Magnetization curves of an Ising model on the pyrochlore lattice, with J₁, J₃ and J₃′

The infinite pyrochlore lattice has sites (0,0,0), (1,1,0), (1,0,1), (0,1,1), repeated with periods (2,2,0), (2,0,2) and (0,2,2), with metric R² = x² + y² + z². Each site has a spin σ = ±1, and H = Σ J σᵢσⱼ, counting each pair once, with couplings labelled by symmetry class.

class | R² | example | pairs per site
1 | 2 | (0,0,0) to (1,1,0) | 3
3 | 8 | (0,0,0) to (−2,2,0), no site at its midpoint | 3
3′ | 8 | (0,0,0) to (2,2,0), a site at its midpoint | 3

Bound the least energy per site E₀ at each magnetization M from 0 to 1, for (J₁, J₃, J₃′) = (2, 1, 1), (20, 5, −8), (12, 2, −1), (12, 3, 2), (10, 1, −3), (10, −6, 5) and (10, 2, 3).

With spatial averages M = ⟨σ⟩ and C = ⟨σᵢσⱼ⟩, the energy per site is E = 3J₁C₁ + 3J₃C₃ + 3J₃′C₃′. An inequality that holds in every state of a small cluster can be averaged over all the cluster's symmetry images. That makes it a linear constraint on these moments in any configuration, periodic or not. Below, a, b, c, … are the values on a cluster's sites, in order, and brackets give the classes of their pairs. Coexisting domains of two structures attain the chord between their points (M, E). Kanamori's method proves a chord to be E₀ by writing E minus the chord as a sum of nonnegative terms.

For (2, 1, 1), E = 6C₁ + 3C₃ + 3C₃′. A search of periodic cells suggests these structures, with moments (M, C₁, C₃, C₃′):
I: σ = −1 only where 2x + y ≡ 0, 1 mod 4 (8-site cell); (0, −1/3, −1/3, −1/3); E = −4
II: σ = −1 only at (0,0,0), (2,3,1), (3,1,2), (1,2,3), with periods (4,0,0), (0,4,0), (0,0,4) (16-site cell); (1/2, 0, 0, 0); E = 0
III: σ = +1 everywhere; (1, 1, 1, 1); E = 12

On the regular tetrahedron a (0,0,0), b (1,1,0), c (1,0,1), d (0,1,1) [all pairs in class 1], ⟨(a+b+c+d−1)²⟩ = 5 − 8M + 12C₁ ≥ 1, as the sum is odd, so L₁ = 1 − 2M + 3C₁ ≥ 0.
On the regular tetrahedron a (0,0,0), b (2,2,0), c (2,0,2), d (0,2,2) [bc, bd, cd in class 3; ab, ac, ad in 3′], ⟨(a+b+c+d−1)²⟩ = 5 − 8M + 6C₃ + 6C₃′ ≥ 1, so L₂ = 2 − 4M + 3C₃ + 3C₃′ ≥ 0.
Chord I–II is exact, as E − (8M − 4) = 2L₁ + L₂ ≥ 0.
On (0,0,0), (2,2,0) [in class 3′], L₃ = ⟨(1−a)(1−b)⟩ = 1 − 2M + C₃′ ≥ 0.
On (0,0,0), (−2,2,0) [in class 3], L₄ = ⟨(1−a)(1−b)⟩ = 1 − 2M + C₃ ≥ 0.
On (0,0,0), (1,1,0) [in class 1], L₅ = ⟨(1−a)(1−b)⟩ = 1 − 2M + C₁ ≥ 0.
Chord II–III is exact, as E − (24M − 12) = 3L₃ + 3L₄ + 6L₅ ≥ 0.

So in a field, with energy E − hM, M = 0 for 0 < h < 8, M = 1/2 for 8 < h < 24 and M = 1 for h > 24. A linear program at fixed M also bounds E₀, starting from the range that the one-site moment leaves each term alone (Fréchet's inequalities). The table gives its bound at the M of I and II as larger clusters are admitted, and the worst gap there, relative to the 4 by which I beats a random arrangement with the same M, which has E = 0.

M | 0 | 1/2 | gap
each term alone (Fréchet) | −12 | 0 | 200%
plus L on ≤ 4 sites | −4 | 0 | 0

For (20, 5, −8), E = 60C₁ + 15C₃ − 24C₃′. The candidates are:
IV: σ = −1 only at (0,0,0), (1,5,0), (1,0,1), (3,2,1), (2,3,1), (0,5,1), (0,2,2), (1,3,2), with periods (2,0,2), (2,4,−2), (−2,4,2) (16-site cell); (0, −1/3, −1/3, 1/3); E = −33
V: σ = −1 only at (0,1,1), (1,4,1), with periods (2,0,2), (0,2,2), (2,2,−4) (8-site cell); (1/2, 0, 1/3, 2/3); E = −11
III: M = 1, E = 51

On (0,0,0), (2,2,0), (2,0,2) [bc in 3; ab, ac in 3′], (b+c−a)² ≥ 1 gives L₆ = 1 + C₃ − 2C₃′ ≥ 0.
On the sites of L₂, ⟨(b+c+d−a−1)²⟩ = 5 − 4M + 6C₃ − 6C₃′ ≥ 1, so L₇ = 2 − 2M + 3C₃ − 3C₃′ ≥ 0.
Chord IV–V is exact, as E − (44M − 33) = 20L₁ + 9L₆ + 2L₇ ≥ 0.
Chord V–III is exact, as E − (124M − 73) = 60L₅ + 9L₆ + 2L₇ ≥ 0.
So M = 0 for 0 < h < 44, M = 1/2 for 44 < h < 124 and M = 1 for h > 124. At M = 0 the linear program's bound, with Fréchet's inequalities always kept, drops from −33 to −73 without L₁, −39 without L₆ and −103/3 without L₇. No other single L matters there.

For (12, 2, −1), E = 36C₁ + 6C₃ − 3C₃′. The candidates are:
IV: M = 0, E = −15
VI: σ = −1 only at (0,0,0), (−3,1,0), (5,1,0), (2,2,0), (0,−3,1), (0,1,1), (3,2,1), (0,5,1), (1,3,2), (−1,0,3), (3,0,3), (0,0,4), with periods (2,2,4), (−2,4,2), (4,4,−4) (36-site cell); (1/3, −1/9, −1/3, 1/9); E = −19/3
VII: σ = −1 only at (1,0,−3), (3,1,−2), (1,−2,−1), (0,3,−1), (0,−4,0), (0,0,0), (−3,1,0), (1,1,0), (1,5,0), (3,7,0), (0,8,0), (3,−2,1), (−2,−1,1), (4,1,1), (−1,2,1), (3,2,1), (2,7,1), (1,−1,2), (−4,2,2), (0,2,2), (5,3,2), (2,4,2), (−1,5,2), (−1,0,3), (2,1,3), (5,2,3), (4,0,4), (3,3,4), (0,1,5), (0,1,9), with periods (4,4,−4), (6,0,6), (0,6,6) (108-site cell); (4/9, −1/27, −1/9, 7/27); E = −25/9
VIII: σ = −1 only at (0,0,0), (1,5,0), (5,0,1), (3,2,1), (1,3,2), (2,1,3), (0,1,5), with periods (4,−2,2), (2,4,−2), (−2,2,4) (28-site cell); (1/2, 0, 0, 2/7); E = −6/7
IX: σ = −1 only at (3,3,0), (0,1,1), (1,4,1), (3,1,2), (0,3,3), (1,0,5), with periods (4,−2,2), (2,4,−2), (−2,2,4) (28-site cell); (4/7, 1/7, 1/7, 3/7); E = 33/7
III: M = 1, E = 39

On (0,0,0), (−2,2,0), (−2,0,2) [all pairs in class 3], (a+b+c)² ≥ 1 gives L₈ = 1 + 3C₃ ≥ 0.
Chord IV–VI is exact, as E − (26M − 15) = 12L₁ + L₇ + L₈ ≥ 0.
Chord VI–VII is exact, as E − (32M − 17) = 12L₁ + 3L₄ + L₇ ≥ 0.
Chord VII–VIII is not proved: E − ((242/7)M − 128/7) = (159/14)L₁ + 3L₄ + (27/14)L₅ + L₇ ≥ 0 falls 1/7 short, at moments (1/2, 0, 0, 1/3) for which no structure was found.
Chord VIII–IX is not proved: E − (78M − 40) = (1/2)L₁ + 3L₄ + (69/2)L₅ + L₇ ≥ 0 falls 1/7 short, at moments (1/2, 0, 0, 1/3) for which no structure was found.
Chord IX–III is exact, as E − (80M − 41) = 3L₄ + 36L₅ + L₇ ≥ 0.
So M = 0 for 0 < h < 26, M = 1/3 for 26 < h < 32 and M = 1 for h > 80. This leaves out the structures next to an unproved chord. At M = 0 the linear program's bound drops from −15 to −39 without L₁ and −16 without L₈. No other single L matters there.

For (12, 3, 2), E = 36C₁ + 9C₃ + 6C₃′. The candidates are:
I: M = 0, E = −17
VI: M = 1/3, E = −19/3
II: M = 1/2, E = 0
III: M = 1, E = 51

Chord I–VI is exact, as E − (32M − 17) = 12L₁ + 2L₂ + L₈ ≥ 0.
Chord VI–II is exact, as E − (38M − 19) = 12L₁ + 2L₂ + 3L₄ ≥ 0.
Chord II–III is exact, as E − (102M − 51) = 6L₃ + 9L₄ + 36L₅ ≥ 0.
So M = 0 for 0 < h < 32, M = 1/3 for 32 < h < 38, M = 1/2 for 38 < h < 102 and M = 1 for h > 102. At M = 0 the linear program's bound drops from −17 to −41 without L₁, −21 without L₂ and −18 without L₈. No other single L matters there.

For (10, 1, −3), E = 30C₁ + 3C₃ − 9C₃′. The candidates are:
X: σ = −1 only where z ≡ 1 mod 2 (4-site cell); (0, −1/3, 1, 1); E = −16
XI: σ = −1 only where x − y + z ≡ 2 mod 4 (4-site cell); (1/2, 0, 1, 1); E = −6
III: M = 1, E = 24

Chord X–XI is exact, as E − (20M − 16) = 10L₁ + 3L₆ + 3(1 − C₃′) ≥ 0.
Chord XI–III is exact, as E − (60M − 36) = 30L₅ + 3L₆ + 3(1 − C₃′) ≥ 0.
So M = 0 for 0 < h < 20, M = 1/2 for 20 < h < 60 and M = 1 for h > 60. At M = 0 the linear program's bound drops from −16 to −36 without L₁ and −18 without L₆. No other single L matters there.

For (10, −6, 5), E = 30C₁ − 18C₃ + 15C₃′. The candidates are:
XII: σ = −1 only at (0,0,0), (1,1,0), (−2,2,0), (−1,3,0), (1,0,1), (0,1,1), (3,2,1), (2,3,1), (0,−2,2), (−2,0,2), (3,1,2), (1,3,2), (0,−1,3), (−1,0,3), (2,1,3), (1,2,3), with periods (4,4,0), (4,0,4), (0,4,4) (32-site cell); (0, 0, 1, −1); E = −33
XIII: σ = −1 only at (0,0,0), (1,1,0), (−2,2,0), (−1,3,0), (0,1,1), (2,3,1), (0,−2,2), (−2,0,2), (3,1,2), (1,3,2), (0,−1,3), (2,1,3), with periods (4,4,0), (4,0,4), (0,4,4) (32-site cell); (1/4, 0, 1, −1/2); E = −51/2
XIV: σ = −1 only at (1,1,0), (0,1,1), (2,3,1), (1,3,2), with periods (2,0,2), (2,4,−2), (−2,4,2) (16-site cell); (1/2, 1/6, 1, 0); E = −13
XV: σ = −1 only where x + y − z ≡ 2 mod 8 (8-site cell); (3/4, 1/2, 1, 1/2); E = 9/2
III: M = 1, E = 27

On (0,0,0), (−2,2,0), (1,0,1) [ac in 1; ab in 3; bc in a further class 5, with R² = 14], (a−b+c)² ≥ 1 gives 1 + C₁ − C₃ − C₅ ≥ 0. On (2,0,−2), (0,0,0), (3,3,0) [ab in 3; ac in 5; bc in a further class 7′, with R² = 18], (a−b+c)² ≥ 1 gives 1 − C₃ + C₅ − C₇′ ≥ 0. On the straight row a (−1,−1,0), b (0,0,0), c (1,1,0), d (2,2,0) [ab, bc, cd in 1; ac, bd in 3′; ad in 7′], ⟨(a+b+c+d−1)²⟩ = 5 − 8M + 6C₁ + 4C₃′ + 2C₇′ ≥ 1, so 2 − 4M + 3C₁ + 2C₃′ + C₇′ ≥ 0. Adding these three cancels C₅ and C₇′ and leaves 4 − 4M + 4C₁ − 2C₃ + 2C₃′ ≥ 0, or L₉ = 2 − 2M + 2C₁ − C₃ + C₃′ ≥ 0.
Chord XII–XIII is exact, as E − (30M − 33) = 15L₉ + 3(1 − C₃) ≥ 0.
On a (0,−1,−1), b (−1,0,−1), c (2,1,−1), d (1,2,−1), e (−1,−1,0), f (0,0,0), g (1,1,0), k (2,2,0), l (2,−1,1), m (1,0,1), o (0,1,1), p (−1,2,1), r (1,−1,2), s (2,0,2), t (−1,1,2), u (0,2,2), add these lines, whose means follow the arrows:
  −6(a + b + c + d + e + k + l + p + r + s + t + u) − 18(f + g + m + o) → −144M
  6(af + bf + cg + dg + ef + fg + fm + fo + gk + gm + go + lm + mo + mr + ms + op + ot + ou) + 3(ab + ae + be + cd + ck + dk + lr + ls + pt + pu + rs + tu) → 144C₁
  −5(ac + al + bd + bp + cl + dp + er + et + ks + ku + rt + su) → −60C₃
  2(ao + bm + co + dm + eg + fk + fs + fu + gr + gt + lo + mp) → 24C₃′
Over 2¹⁶ states the least sum is −108, so L₁₀ = 9 − 12M + 12C₁ − 5C₃ + 2C₃′ ≥ 0.
Chord XIII–XIV is exact, as E − (50M − 38) = 10L₃ + (5/2)L₁₀ + (11/2)(1 − C₃) ≥ 0.
On a cluster of 13 sites, optimized weights (not listed), checked on all 2¹³ states, give L₁₁ = 6 − 10M + 6C₁ − 2C₃ + C₃′ ≥ 0.
Chord XIV–XV is exact, as E − (70M − 48) = 10L₃ + 5L₁₁ + 8(1 − C₃) ≥ 0.
Chord XV–III is exact, as E − (90M − 63) = 15L₃ + 30L₅ + 18(1 − C₃) ≥ 0.
So M = 0 for 0 < h < 30, M = 1/4 for 30 < h < 50, M = 1/2 for 50 < h < 70, M = 3/4 for 70 < h < 90 and M = 1 for h > 90. At M = 0 the linear program's bound drops from −33 to −38 without L₉. No other single L matters there.

For (10, 2, 3), E = 30C₁ + 6C₃ + 9C₃′. The candidates are:
I: M = 0, E = −15
XVI: σ = −1 only at (0,0,0), (1,1,0), (5,0,1), (4,1,1), (0,2,2), (3,0,3), (1,1,4), (0,1,5), with periods (0,4,0), (4,2,2), (−2,2,4) (20-site cell); (1/5, −1/5, −1/15, −1/3); E = −47/5
XVII: σ = −1 only at (1,1,−4), (0,1,−3), (2,0,−2), (−2,1,−1), (1,2,−1), (0,0,0), (−1,3,0), (3,3,0), (5,0,1), (−4,1,1), (0,1,1), (−1,2,1), (−2,0,2), (4,2,2), (1,3,2), (3,0,3), (2,1,3), (2,2,4), (3,3,4), (1,0,5), with periods (0,4,0), (8,2,−2), (6,0,6) (60-site cell); (1/3, −1/9, 1/45, −11/45); E = −27/5
II: M = 1/2, E = 0
III: M = 1, E = 45

On a (0,−2,−2), b (2,0,−2), c (2,−2,0), d (0,0,0), e (4,0,0), f (2,2,0), g (2,0,2), k (4,2,2), add:
  −(a + b + c + d + e + f + g + k) → −8M
  bc + bd + cd + ef + eg + fg → 6C₃
  ab + ac + ad + be + bf + ce + cg + df + dg + ek + fk + gk → 12C₃′
Over 2⁸ states the least sum is −6, so L₁₂ = 3 − 4M + 3C₃ + 6C₃′ ≥ 0.
Chord I–XVI is exact, as E − (28M − 15) = 10L₁ + L₂ + L₁₂ ≥ 0.
On a cluster of 15 sites, optimized weights (not listed), checked on all 2¹⁵ states, give L₁₃ = 46 − 88M + 50C₁ + 7C₃ + 37C₃′ ≥ 0.
Chord XVI–XVII is not proved: E − (30M − 266/17) = (315/34)L₁ + (91/68)L₂ + (19/34)L₁₂ + (3/68)L₁₃ ≥ 0 falls 21/85 short, at moments (11/34, −2/17, 5/51, −1/3) for which no structure was found.
Chord XVII–II is not proved: E − ((162/5)M − 1396/85) = (285/34)L₁ + (593/340)L₂ + (1/34)L₁₂ + (33/340)L₁₃ ≥ 0 falls 19/85 short.
Chord II–III is exact, as E − (90M − 45) = 9L₃ + 6L₄ + 30L₅ ≥ 0.
So M = 0 for 0 < h < 28 and M = 1 for h > 90. This leaves out the structures next to an unproved chord. At M = 0 the linear program's bound drops from −15 to −1228/43 without L₁ and −247/15 without L₁₂. No other single L matters there.

The searches whose results were kept took 3 s.